Confining the equilibrium size of ¹A₁ in two electrons on four charges 1/2 (triangle with a tail)

Two electrons move in the continuum around fixed point charges: X(1), X(2) and X(3) form an equilateral triangle of side R, and X(4) is a distance R beyond X(3), on the line from the triangle's centre. In atomic units Ĥ = h₁ + h₂ + 1/r₁₂ + C/R, with h = −∇²/2 − (1/2)/r_X(1) − (1/2)/r_X(2) − (1/2)/r_X(3) − (1/2)/r_X(4). Here C/R is the centres' exact repulsion, so C is 4·(1/4)/1 + 2·(1/4)/1.932 ≈ 1.259. The point group is C2v, with X(1) at (0, 0.50, −0.68)R, X(2) at (0, −0.50, −0.68)R, X(3) at (0, 0, 0.18)R and X(4) at (0, 0, 1.18)R. E(R) is the lowest level in ¹A₁ (totally symmetric). Where is its minimum, with the shape held fixed?

Bounds are rounded outwards (lower ones down, upper ones up), C is rounded down in the bound for small R, and each chord's constant term comes from its rounded slope. Gaps and percentages come from the printed numbers, and the gaps are rounded up.

At each size, h is replaced by certified lower bounds on its levels, and 1/r₁₂ by the smaller (Q r₁₂ Q)⁻¹ on a set Q of orbital pairs. That is Bazley's lower bound on E, and it also gives a ρ below the next level. A normalized ψ of K correlated Gaussians gives the upper bound λ, with residual r = (Ĥ − λ)ψ. For a shift c that makes Ĥ + c positive, (Ĥ − E)(Ĥ − ρ)/(Ĥ + c) ≥ 0. This weighted form of Temple's inequality puts E within the gap μ(ρ + c)/(ρ − λ) of λ, for a certified μ ≥ ⟨r|(Ĥ + c)⁻¹|r⟩, rounded up far enough to cover the rounding of λ. An uncertified scan with a small basis locates the well and guides the choice of sizes. At R = 1.74, where ρ = −0.311 and c = 1.827:

K | λ | weighted gap
8 | −0.5595 | 0.0118·1.516/0.2485 ≤ 0.0720
16 | −0.5631 | 0.00291·1.516/0.2521 ≤ 0.0175
32 | −0.56420 | 0.000529·1.516/0.25320 ≤ 0.00317
64 | −0.564389 | 6.80×10⁻⁵·1.516/0.253389 ≤ 0.000407
128 | −0.5644115 | 7.57×10⁻⁶·1.516/0.2534115 ≤ 0.0000453
256 | −0.56441385 | 1.01×10⁻⁶·1.516/0.25341385 ≤ 0.00000605

The well's lowest upper bound is U = −0.56441385, at R = 1.74. Other sizes, each with its own c, can do with fewer Gaussians where they lie well above that:

R | Bazley | ρ | K | λ | weighted gap | best lower bound L | seconds
0.5 | 0.2716 | 0.815 | 8 | 0.3031 | 0.0124·3.598/0.5119 ≤ 0.0872 | 0.2716 | 8.7
1.2 | −0.5328 | −0.182 | 32 | −0.51791 | 0.000461·1.959/0.33591 ≤ 0.00269 | −0.52060 | 10
1.6 | −0.5740 | −0.290 | 128 | −0.5623934 | 7.31×10⁻⁶·1.614/0.2723934 ≤ 0.0000434 | −0.5624368 | 25
1.705 | −0.5744 | −0.306 | 256 | −0.56429081 | 9.28×10⁻⁷·1.546/0.25829081 ≤ 0.00000556 | −0.56429637 | 75
1.731 | −0.5743 | −0.309 | 256 | −0.56440359 | 1.17×10⁻⁶·1.534/0.25540359 ≤ 0.00000703 | −0.56441062 | 61
1.74 | −0.5742 | −0.311 | 256 | −0.56441385 | 1.01×10⁻⁶·1.516/0.25341385 ≤ 0.00000605 | −0.56441990 | 66
1.753 | −0.5743 | −0.313 | 256 | −0.56440361 | 1.05×10⁻⁶·1.519/0.25140361 ≤ 0.00000635 | −0.56440996 | 73
1.78 | −0.5739 | −0.316 | 256 | −0.56429217 | 9.29×10⁻⁷·1.507/0.24829217 ≤ 0.00000564 | −0.56429781 | 73
1.9 | −0.5712 | −0.331 | 128 | −0.5625199 | 8.21×10⁻⁶·1.437/0.2315199 ≤ 0.0000510 | −0.5625709 | 22
2.5 | −0.5427 | −0.369 | 64 | −0.536912 | 8.51×10⁻⁵·1.178/0.167912 ≤ 0.000598 | −0.537510 | 10
5.5 | −0.4012 | −0.353 | 8 | −0.3926 | 0.0126·0.659/0.0396 ≤ 0.2097 | −0.4012 | 5.2
12 | −0.2999 | −0.296 | 8 | −0.2953 | no bound | −0.2999 | 5.1

Scaling lengths by R turns R²Ĥ into a kinetic energy plus R times a fixed potential, so R²E is concave and lies above its chords. Between sizes a and b, R²(E − U) is therefore at least its own chord less |U|(R − a)(b − R). Give each size with L > U the reach w = R√((L − U)/|U|), rounded down. By Cauchy–Schwarz, E stays above U between two sizes whose reaches add up to more than the step between them:

R | L − U | w | w + next w, against the step
0.5 | 0.83601385 | 0.608 | 0.942 > 0.7
1.2 | 0.04381385 | 0.334 | 0.4286 > 0.4
1.6 | 0.00197705 | 0.0946 | 0.1191 > 0.105
1.705 | 0.00011748 | 0.0245 | 0.02864 > 0.026
1.731 | 0.00000323 | 0.00414 | —
1.74 | −0.00000605 | no reach | —
1.753 | 0.00000389 | 0.0046 | 0.0301 > 0.027
1.78 | 0.00011604 | 0.0255 | 0.1335 > 0.12
1.9 | 0.00184295 | 0.108 | 0.653 > 0.6
2.5 | 0.02690385 | 0.545 | 3.495 > 3
5.5 | 0.16321385 | 2.95 | 11.16 > 6.5
12 | 0.26451385 | 8.21 | —

For small R, uniting the centres and dropping the electrons' repulsion (1s², charge 2) gives E ≥ −4 + 1.2588/R, which is at least 0.19 up to R = 0.3. Its reach there is 0.346, and 0.954 > 0.2 joins it to R = 0.5. For large R, the lowest level of h is above −0.2513 at R = 12 and never falls on stretching (Lieb and Simon), so from there on E ≥ −0.5026 > U. Over all R, then, E is lowest between R = 1.731 and 1.753 (±0.63%). The chords there, rounded down to R²E ≥ 1.70537475 − 1.96219106R and 1.71751645 − 1.96916905R, keep E above −0.5644205 and −0.5644236, so that minimum is in [−0.5644236, −0.56441385]. The minimum is between 0.31441385 and 0.3144236 below separated centres with one 1s electron on a charge 1/2 and one 1s electron on another charge 1/2 (−1/8 − 1/8 = −0.25), a depth known to ±0.0016%. Other ways of breaking up, or of changing shape, may lie lower. Bazley's bounds alone first exceed U at R = 1.2 and 2.5, going outwards.